Ising model on the Shastry–Sutherland lattice, with J₁, J₂, J₃, J₄, J₆ and J₈

The infinite Shastry–Sutherland lattice has sites (1,−2), (−2,−1), (2,1), (−1,2), repeated with periods (6,0) and (0,6), with metric R² = x² + y². Each site has a spin σ = ±1, and H = Σ J σᵢσⱼ, counting each pair once, with couplings labelled by symmetry class.

class | R² | example | pairs per site
1 | 8 | (4,−1) to (2,1) | 1/2
2 | 10 | (2,1) to (−1,2) | 2
3 | 20 | (−2,−1) to (2,1) | 1
4 | 32 | (1,−2) to (5,2) | 1/2
6 | 36 | (−4,1) to (2,1) | 2
8 | 68 | (4,−1) to (−4,1) | 1

Bound the ground-state energy per site, E₀, for (J₁, J₂, J₃, J₄, J₆, J₈) = (12, 2, 11, 1, 4, −5), (20, 7, 6, −2, 2, −3), (4, 2, 1, −1, 1, 1) and (3, −3, 1, −1, 1, 1).

With spatial averages C = ⟨σᵢσⱼ⟩, the energy per site is E = (1/2)J₁C₁ + 2J₂C₂ + J₃C₃ + (1/2)J₄C₄ + 2J₆C₆ + J₈C₈. An inequality that holds in every state of a small cluster can be averaged over all the cluster's symmetry images. That makes it a linear constraint on these moments in any configuration, periodic or not. Below, a, b, c, … are the values on a cluster's sites, in order, and brackets give the classes of their pairs. Each step adds a constraint that the last optimum violates, and minimizes E again. The steps were picked from a wider search, with the final certificate known.

For (12, 2, 11, 1, 4, −5), E = 6C₁ + 4C₂ + 11C₃ + (1/2)C₄ + 8C₆ − 5C₈. Term by term, E ≥ −69/2 at the moments (C₁, C₂, C₃, C₄, C₆, C₈) = (−1, −1, −1, −1, −1, 1).
On the triangle a (1,−2), b (−1,2), c (1,4) [bc in class 1; ab in 3; ac in 6], ⟨(a+b+c)²⟩ = 3 + 2C₁ + 2C₃ + 2C₆ ≥ 1, as the sum is odd, so L₁ = 1 + C₁ + C₃ + C₆ ≥ 0. It was −2 at the last optimum; now linear programming gives E ≥ −45/2 at (1, −1, −1, −1, −1, 1).
On the right triangle a (1,−2), b (2,1), c (−1,2) [ab, bc in 2; ac in 3], (a+b+c)² ≥ 1 gives L₂ = 1 + 2C₂ + C₃ ≥ 0. It was −2; now E ≥ −37/2 at (1, 0, −1, −1, −1, 1).
On (4,−1), (−4,1), (2,1) [ac in 1; bc in 6; ab in 8], (b+c−a)² ≥ 1 gives L₃ = 1 − C₁ + C₆ − C₈ ≥ 0. It was −2; now E ≥ −33/2 at (0, 0, −1, −1, 0, 1).
On (1,−2), (−1,2), (5,2) [ab in 3; ac in 4; bc in 6], (a+b+c)² ≥ 1 gives L₄ = 1 + C₃ + C₄ + C₆ ≥ 0. It was −1; now E ≥ −16 at (0, 0, −1, 0, 0, 1).
The certificate is E + 16 = (27/4)L₁ + 2L₂ + (3/4)L₃ + (1/2)L₄ + (7/4)(1 + C₃) + (17/4)(1 − C₈), in which no term is negative. From above, a search of periodic cells suggests σ = −1 only at (−2,−7), (4,−7), (−4,−5), (−1,−4), (1,−2), (7,−2), (4,−1), (10,−1), (−4,1), (2,1), (−7,2), (11,2), (−5,4), (1,4), (2,7), (5,8), with periods (12,12), (12,−12) (32-site cell). Per cell 8 of 16, 32 of 64, 32 of 32, 8 of 16, 32 of 64 and 0 of 32 pairs are antiparallel, which matches the optimum, so E₀ = −16.
Relative to the ordering energy (a uniformly random configuration’s energy minus this one’s), 16, the gap went 116%, 41%, 16%, 3.1%, 0, and dropping one constraint reopens it to 84% (L₁), 25% (L₂), 9.4% (L₃) or 3.1% (L₄). For general couplings the multipliers are (J₁ − J₄ + 4J₆)/4 on L₁, J₂ on L₂, (4J₆ − J₁ − J₄)/4 on L₃, J₄/2 on L₄, (4J₃ − J₁ − 4J₂ − J₄ − 4J₆)/4 on (1 + C₃) and (J₁ + J₄ − 4J₆ − 4J₈)/4 on (1 − C₈). Varying J₂ alone, the proof holds for 0 ≤ J₂ ≤ 15/4.

For (20, 7, 6, −2, 2, −3), E = 10C₁ + 14C₂ + 6C₃ − C₄ + 4C₆ − 3C₈. With L₁ to L₄, E ≥ −26 at (−1, −1, 1, 1, −1, 1).
On (2,1), (−1,2), (1,4) [bc in 1; ab, ac in 2], (a+b+c)² ≥ 1 gives L₅ = 1 + C₁ + 2C₂ ≥ 0. It was −2; now E ≥ −16 at (−1, 0, −1, 1, 1, 1).
On the sites of L₃, (a−b+c)² ≥ 1 gives L₆ = 1 + C₁ − C₆ − C₈ ≥ 0. It was −2; now E ≥ −46/3 at (−1/3, −1/3, −1/3, 1, −1/3, 1).
On a (−2,−1), b (4,−1), c (−4,1), d (2,1), e (−1,2), f (1,4) [ac, bd, ef in 1; ae, ce, de, df in 2; ad in 3; af, be, bf, cf in a further class 5, with R² = 34; ab, cd in 6; bc in 8], ⟨(a−b+2c+d+2e+f)²⟩ = 12 + 6C₁ + 18C₂ + 2C₃ + 2C₆ − 4C₈, so L₇ = 6 + 3C₁ + 9C₂ + C₃ + C₆ − 2C₈ ≥ 0. It was −2/3; now E ≥ −250/17 at (−7/17, −5/17, −7/17, 1, −3/17, 13/17).
On the sites of L₄, (a+b−c)² ≥ 1 gives L₈ = 1 + C₃ − C₄ − C₆ ≥ 0. It was −4/17; now E ≥ −160/11 at (−5/11, −3/11, −3/11, 1, −3/11, 9/11).
On a (1,−2), b (−2,−1), c (4,−1), d (−4,1), e (2,1), f (−1,2), g (1,4) [bd, ce, fg in 1; ab, ac, ae, bf, df, ef, eg in 2; af, be in 3; ad, bg, cf, cg, dg in 5; ag, bc, de in 6; cd in 8], ⟨(2a+b+c−d+2e+f+g)²⟩ = 13 + 4C₁ + 24C₂ + 8C₃ + 2C₆ − 2C₈ ≥ 1, so L₉ = 6 + 2C₁ + 12C₂ + 4C₃ + C₆ − C₈ ≥ 0. It was −4/11; now E ≥ −130/9 at (−13/27, −7/27, −5/27, 1, −1/3, 23/27).
On the sites of L₄, (b+c−a)² ≥ 1 gives L₁₀ = 1 − C₃ − C₄ + C₆ ≥ 0. It was −4/27; now E ≥ −386/27 at (−13/27, −7/27, −5/27, 23/27, −1/3, 23/27).
On (−1,−4), (2,1), (1,4) [bc in 2; ab in 5; ac in 8], (b+c−a)² ≥ 1 gives 1 + C₂ − C₈ − C₅ ≥ 0. On a (1,−2), b (−2,−1), c (2,1), d (−1,2), e (1,4) [de in 1; ab, ac, bd, cd, ce in 2; ad, bc in 3; be in 5; ae in 6], ⟨(a+b+c+d+e)²⟩ = 5 + 2C₁ + 10C₂ + 4C₃ + 2C₆ + 2C₅ ≥ 1, so 2 + C₁ + 5C₂ + 2C₃ + C₆ + C₅ ≥ 0. Adding these two cancels C₅ and leaves L₁₁ = 3 + C₁ + 6C₂ + 2C₃ + C₆ − C₈ ≥ 0. It was −16/27; now E ≥ −68/5 at (−3/5, −1/5, −1/5, 1, −1/5, 3/5).
The certificate is E + 68/5 = (39/10)L₁ + (31/10)L₅ + (17/10)L₆ + (1/2)L₁₀ + (13/10)L₁₁ + (1/2)(1 − C₄). Take σ = −1 only where 4x + 3y ≡ 1, 2, 4, 5, 7, 8, 10, 11, 19, 23 mod 30 (20-site cell). Per cell 8 of 10, 24 of 40, 12 of 20, 0 of 10, 24 of 40 and 4 of 20 pairs are antiparallel, which matches the optimum, so E₀ = −68/5.
Relative to the ordering energy, 68/5, the gap went 91%, 18%, 13%, 8.1%, 7.0%, 6.2%, 5.1%, 0, and dropping one constraint reopens it to 42% (L₁), 15% (L₅), 7.1% (L₆), 2.9% (L₁₀) or 5.1% (L₁₁). The simpler choice of σ = −1 only where 2x + 3y ≡ 1, 2, 7, 11, 16, 17, 20, 22 mod 24 (16-site cell) has moments (−1/2, −1/4, 0, 1/2, −1/2, 1/2), so the certificate's nonzero terms are L₆ = 1/2 and 1 − C₄ = 1/2, and it lies (17/10)·(1/2) + (1/2)·(1/2) = 11/10 above the lower bound.

For (4, 2, 1, −1, 1, 1), E = 2C₁ + 4C₂ + C₃ − (1/2)C₄ + 2C₆ + C₈. With L₁ to L₁₁, E ≥ −5 at (0, −1/2, 0, 0, −1, −1).
On the sites of L₃, (a+b+c)² ≥ 1 gives L₁₂ = 1 + C₁ + C₆ + C₈ ≥ 0. It was −1; now E ≥ −23/6 at (−1/3, −1/3, −1/3, 1, −1/3, −1/3).
On a (−2,−1), b (4,−1), c (−4,1), d (2,1), e (−1,2), f (2,7), add these lines, whose means follow the arrows:
  2(ac + bd) → 4C₁
  2(ae + ce + de) → 6C₂
  2ad → 2C₃
  2(ab + cd) → 4C₆
  2bc + bf → 3C₈
  be − ef → 0, in class 5
Over 2⁶ states the least sum is −5, so L₁₃ = 5 + 4C₁ + 6C₂ + 2C₃ + 4C₆ + 3C₈ ≥ 0. It was −4/3; now E ≥ −33/10 at (−11/25, −7/25, −7/25, 1, −7/25, 1/25).
On a (−1,−4), b (1,−2), c (−2,−1), d (4,−1), e (−4,1), f (2,1), g (−1,2), k (1,4), add:
  11(ab + ce + df + gk) → 44C₁
  10(bc + bf + cg + fg) + 4(ac + bd + eg + fk) → 56C₂
  10(bg + cf) → 20C₃
  11(ag + bk + cd + ef) → 44C₆
  14(ak + de) → 28C₈
  4(af + be + ck + dg) − 4(ad + ae + dk + ek) → 0, in class 5
Over 2⁸ states the least sum is −48, so L₁₄ = 12 + 11C₁ + 14C₂ + 5C₃ + 11C₆ + 7C₈ ≥ 0. It was −24/25; now E ≥ −175/54 at (−5/27, −11/27, −5/27, 1, −5/27, −5/27).
On the sites of L₁₄, add:
  3(ab + ce + df + gk) → 12C₁
  10(bc + bf + cg + fg) + 2(ac + bd + eg + fk) → 48C₂
  10(bg + cf) → 20C₃
  3(ag + bk + cd + ef) → 12C₆
  2(ak + de) → 4C₈
  2(af + be + ck + dg) − 2(ad + ae + dk + ek) → 0, in class 5
Over 2⁸ states the least sum is −24, so L₁₅ = 6 + 3C₁ + 12C₂ + 5C₃ + 3C₆ + C₈ ≥ 0. It was −10/9; now E ≥ −31/10 at (−1/5, −2/5, 0, 1, 0, −3/5).
The certificate is E + 31/10 = (3/10)L₅ + (3/10)L₁₀ + (1/10)L₁₃ + (2/25)L₁₄ + (7/50)L₁₅ + (1/5)(1 − C₄). Take σ = −1 only at (5,−10), (7,−8), (−2,−7), (−4,−5), (2,−5), (1,−2), (7,−2), (−8,−1), (−2,−1), (2,1), (−7,2), (5,2), (11,2), (−5,4), (7,4), (−2,5), (2,7), (8,7), (−1,8), (−2,11), with periods (18,−6), (6,18) (40-site cell). Per cell 12 of 20, 56 of 80, 20 of 40, 0 of 20, 40 of 80 and 32 of 40 pairs are antiparallel, which matches the optimum, so E₀ = −31/10.
Relative to the ordering energy, 31/10, the gap went 61%, 24%, 6.5%, 4.5%, 0, and dropping one constraint reopens it to 9.8% (L₅), 16% (L₁₀), 0.81% (L₁₃), 2.7% (L₁₄) or 4.5% (L₁₅). As C₆ = −(1/2)L₅ + (1/2)L₁₀ − (1/2)L₁₃ + (1/5)L₁₄ + (1/10)L₁₅ − (1/2)(1 − C₄), any configuration within ε of E₀ has −5ε ≤ C₆ ≤ (5/2)ε.

For (3, −3, 1, −1, 1, 1), E = (3/2)C₁ − 6C₂ + C₃ − (1/2)C₄ + 2C₆ + C₈. With L₁ to L₁₅, E ≥ −9 at (1, 1, −1, 1, −1, −1).
On (1,−2), (2,1), (1,4) [ab, bc in 2; ac in 6], (a−b+c)² ≥ 1 gives L₁₆ = 1 − 2C₂ + C₆ ≥ 0. It was −2; now E ≥ −7 at (−1, 1, −1, −1, 1, −1).
On the sites of L₅, (b+c−a)² ≥ 1 gives L₁₇ = 1 + C₁ − 2C₂ ≥ 0. It was −2; now E ≥ −5 at (0, 1/2, −1, 0, 0, −1).
On the sites of L₂, (a−b+c)² ≥ 1 gives L₁₈ = 1 − 2C₂ + C₃ ≥ 0. It was −1; now E ≥ −9/2 at (0, 1/2, 0, 1, 0, −1).
On a (−4,1), b (−7,2), c (1,4), d (2,7), e (4,−1) [ab, cd in 2; bc, de, ea in 8], one of a = b, b ≠ c, c = d, d ≠ e, e ≠ a must fail. Their failure rates obey 2(1 − C₂)/2 + 3(1 + C₈)/2 ≥ 1, or L₁₉ = 3 − 2C₂ + 3C₈ ≥ 0. It was −1; now E ≥ −31/7 at (−1/7, 3/7, −1/7, 1, −1/7, −5/7).
On the sites of L₁₃, add:
  2(ac + bd) → 4C₁
  −2(ae + ce + de) → −6C₂
  2ad → 2C₃
  2(ab + cd) → 4C₆
  2bc + bf → 3C₈
  ef − be → 0, in class 5
Over 2⁶ states the least sum is −5, so L₂₀ = 5 + 4C₁ − 6C₂ + 2C₃ + 4C₆ + 3C₈ ≥ 0. It was −8/7; now E ≥ −25/6 at (0, 1/2, 0, 1, 0, −2/3).
On a (1,−2), b (−2,−1), c (2,1), d (−1,2), e (1,4) [de in 1; ab, ac, bd, cd, ce in 2; ad, bc in 3; be in 5; ae in 6], ⟨(a−b−c+d+e)²⟩ = 5 + 2C₁ − 10C₂ + 4C₃ + 2C₆ − 2C₅ ≥ 1, so 2 + C₁ − 5C₂ + 2C₃ + C₆ − C₅ ≥ 0. On a (−1,−4), b (4,−1), c (−4,1), d (2,1), e (1,4) [bd in 1; de in 2; ab, ac, ad, be, ce in 5; cd in 6; ae, bc in 8], ⟨(a+b+c−d+e)²⟩ = 5 − 2C₁ − 2C₂ − 2C₆ + 4C₈ + 6C₅ ≥ 1, so 2 − C₁ − C₂ − C₆ + 2C₈ + 3C₅ ≥ 0. Adding these two with weights 3 and 1 cancels C₅ and leaves 8 + 2C₁ − 16C₂ + 6C₃ + 2C₆ + 2C₈ ≥ 0, or L₂₁ = 4 + C₁ − 8C₂ + 3C₃ + C₆ + C₈ ≥ 0. It was −2/3; now E ≥ −125/32 at (−1/16, 15/32, 3/16, 3/4, −1/16, −11/16).
On a (1,−2), b (4,−1), c (−4,1), d (2,1), e (−1,2) [bd in 1; ab, ad, ce, de in 2; ae in 3; ac, be in 5; cd in 6; bc in 8], ⟨(b+c+d−a−e)²⟩ = 5 + 2C₁ − 8C₂ + 2C₃ + 2C₆ + 2C₈ − 4C₅ ≥ 1, so 2 + C₁ − 4C₂ + C₃ + C₆ + C₈ − 2C₅ ≥ 0. On a (−1,−4), b (4,−1), c (−4,1), d (2,1), e (1,4) [bd in 1; de in 2; ab, ac, ad, be, ce in 5; cd in 6; ae, bc in 8], ⟨(a+b+c−d+e)²⟩ = 5 − 2C₁ − 2C₂ − 2C₆ + 4C₈ + 6C₅ ≥ 1, so 2 − C₁ − C₂ − C₆ + 2C₈ + 3C₅ ≥ 0. Adding these two with weights 3 and 2 cancels C₅ and leaves L₂₂ = 10 + C₁ − 14C₂ + 3C₃ + C₆ + 7C₈ ≥ 0. It was −15/16; now E ≥ −35/9 at (−1/9, 4/9, 1/9, 7/9, −1/9, −5/9).
On a (1,−2), b (−2,−1), c (4,−1), d (−4,1), e (2,1), f (−1,2), g (5,2), k (1,4), l (−2,5), m (4,5), add:
  5ce + bd + fk → 7C₁
  −(ac + ae + df + ef + ek) − 2(ab + bf) − 5(cg + eg + gm + kl + km) → −34C₂
  5gk + 2af + be − 5dl → 3C₃
  −5el → −5C₄
  5(cm + de + lm) + ak + bc → 17C₆
  5cd → 5C₈
  4dk − (ad + bk + cf + ck) → 0, in class 5
Over 2¹⁰ states the least sum is −23, so L₂₃ = 23 + 7C₁ − 34C₂ + 3C₃ − 5C₄ + 17C₆ + 5C₈ ≥ 0. It was −10/9; now E ≥ −19/5 at (−1/5, 2/5, 0, 1, 0, −3/5).
The certificate is E + 19/5 = (1/10)L₁₀ + (2/5)L₁₇ + (19/250)L₂₀ + (16/75)L₂₁ + (17/750)L₂₂ + (2/25)L₂₃. Take σ = −1 only at (1,−8), (7,−8), (−2,−7), (−4,−5), (2,−5), (−1,−4), (5,−4), (−5,−2), (1,−2), (−8,−1), (−2,−1), (4,−1), (−10,1), (2,1), (−7,2), (−1,2), (5,2), (−2,5), (8,7), (1,10), with periods (18,−6), (6,18) (40-site cell). Per cell 12 of 20, 24 of 80, 20 of 40, 0 of 20, 40 of 80 and 32 of 40 pairs are antiparallel, which matches the optimum, so E₀ = −19/5.
Relative to the ordering energy, 19/5, the gap went 137%, 84%, 32%, 18%, 17%, 9.6%, 2.8%, 2.3%, 0, and dropping one constraint reopens it to 12% (L₁₇), 1.0% (L₂₀), 2.1% (L₂₁), 0.51% (L₂₂) or 2.3% (L₂₃). Dropping just L₁₀ costs nothing. The simpler choice of σ = −1 only at (−2,−7), (10,−7), (2,−5), (−1,−4), (5,−4), (1,−2), (−2,−1), (4,−1), (2,1), (−1,2), (5,2), (−5,4), (−2,5), (10,5), (−4,7), (−7,8), (−1,8), (−5,10), with periods (18,0), (0,18) (36-site cell) has moments (−1/9, 4/9, 1/9, 1/3, −1/9, −5/9), so the certificate's nonzero terms are L₁₀ = 4/9 and L₂₃ = 10/9, and it lies (1/10)·(4/9) + (2/25)·(10/9) = 2/15 above the lower bound.

The searches whose results were kept took 1 s.